11 repelling beads joined by 12 springs into two beads bridged by strands of 4, 4 and 4 springs

Classical beads a to k move in three dimensions. Each of the springs ab, ah, ak, bc, cd, de, ef, ei, fg, gh, ij, jk has the energy r²/2, and each of the 55 pairs of beads adds 1/r², r being their distance. Springs can cross. Enclose the lowest energy E₀.

Bounds are rounded outwards (lower ones down, upper ones up), the best c down, and energies in other dimensions up. Gaps come from the printed bounds.

For any w > 0, 1/r² ≥ m(w) − wr²/2 with m = √(2w), and equality at w = 2/r⁴. Giving each pair a weight w leaves Σ m(w) plus a quadratic form in the positions, with the matrix Ω = L − L(w), where L is the springs' graph Laplacian and L(w) that of the weights. So Ω ⪰ 0 proves E₀ ≥ Σ m(w).

Equal weights. The degrees are 3, 2, 2, 2, 3, 2, 2, 2, 2, 2, 2, and det(λ − L) = λ(λ − 2)²(λ² − 4λ + 2)²(λ² − 5λ + 3)(λ² − 7λ + 11). Its lowest nonzero root, 0.5858, must cover the eigenvalue 11w of L(w), so w = 0.05325 (rounded down) and E₀ ≥ 17.94.

Paths. There are 12, 15, 18, 10 pairs at graph distances D = 1, 2, 3, 4. Try w = c/D⁴. By Cauchy–Schwarz a pair's r² is at most D times the sum of r² along a shortest path, so it loads each spring there by c/D³, shared equally among such paths. The loads, divided by c, are
ab ah ak de ef ei: 1 + 3/8 + 5/27 + (10/3)/64 = 1.6123
bc cd fg gh ij jk: 1 + 2/8 + 4/27 + (10/3)/64 = 1.4502
Loads up to 1 keep Ω ⪰ 0, so c ≈ 0.6202. The unrounded c gives m ≈ 1.1138, 0.2784, 0.1238, 0.0696 and E₀ ≥ 20.46. Testing Ω directly allows c = 0.7187, for 22.03.

Free weights. E is convex in the Gram matrix of the beads, so its minimum in 10 dimensions is easy to find, and its unrounded distances give the best w, here rounded down.
pairs | D | r | w | m
ab ah ak de ef ei | 1 | 1.415 | 0.498 | 0.99800
bc cd fg gh ij jk | 1 | 1.354 | 0.595 | 1.09087
ac ag aj ce eg ej | 2 | 2.512 | 0.0502 | 0.31686
bd fh ik | 2 | 2.412 | 0.059 | 0.34351
bh bk df di fi hk | 2 | 2.386 | 0.0617 | 0.35128
ad af ai be eh ek | 3 | 3.063 | 0.0227 | 0.21307
bg bj cf ch ci ck dg dj fj gi gk hj | 3 | 3.172 | 0.0197 | 0.19849
ae | 4 | 3.060 | 0.0228 | 0.21354
bf bi dh dk fk hi | 4 | 3.393 | 0.015 | 0.17321
cg cj gj | 4 | 3.450 | 0.0141 | 0.16793
Ω has the diagonal 1.265, 0.633, 0.603, 0.633, 1.265, 0.633, 0.603, 0.633, 0.633, 0.603, 0.633, and exact elimination finds only the positive pivots 1.26, 0.433, 0.258, 0.159, 0.216, 0.292, 0.146, 0.006, 0.009, 0.007. So E₀ ≥ 22.989. Weights of 14 digits (0.01 s) give 23.007493, and with the best of 150 descents in 3D,
23.007493 ≤ E₀ ≤ 23.007494.

Relative to the upper bound, the gap is 22% with equal weights, 11% with paths, 4.2% with the best c and under 0.0001% with free weights. The relaxed optimum spans 3 dimensions (numerically), with Σx² = 13.4, 11.6, 11.6 along its principal axes. The best energies found in 1D (44.7535) and in 2D (25.8341) obey the same bound.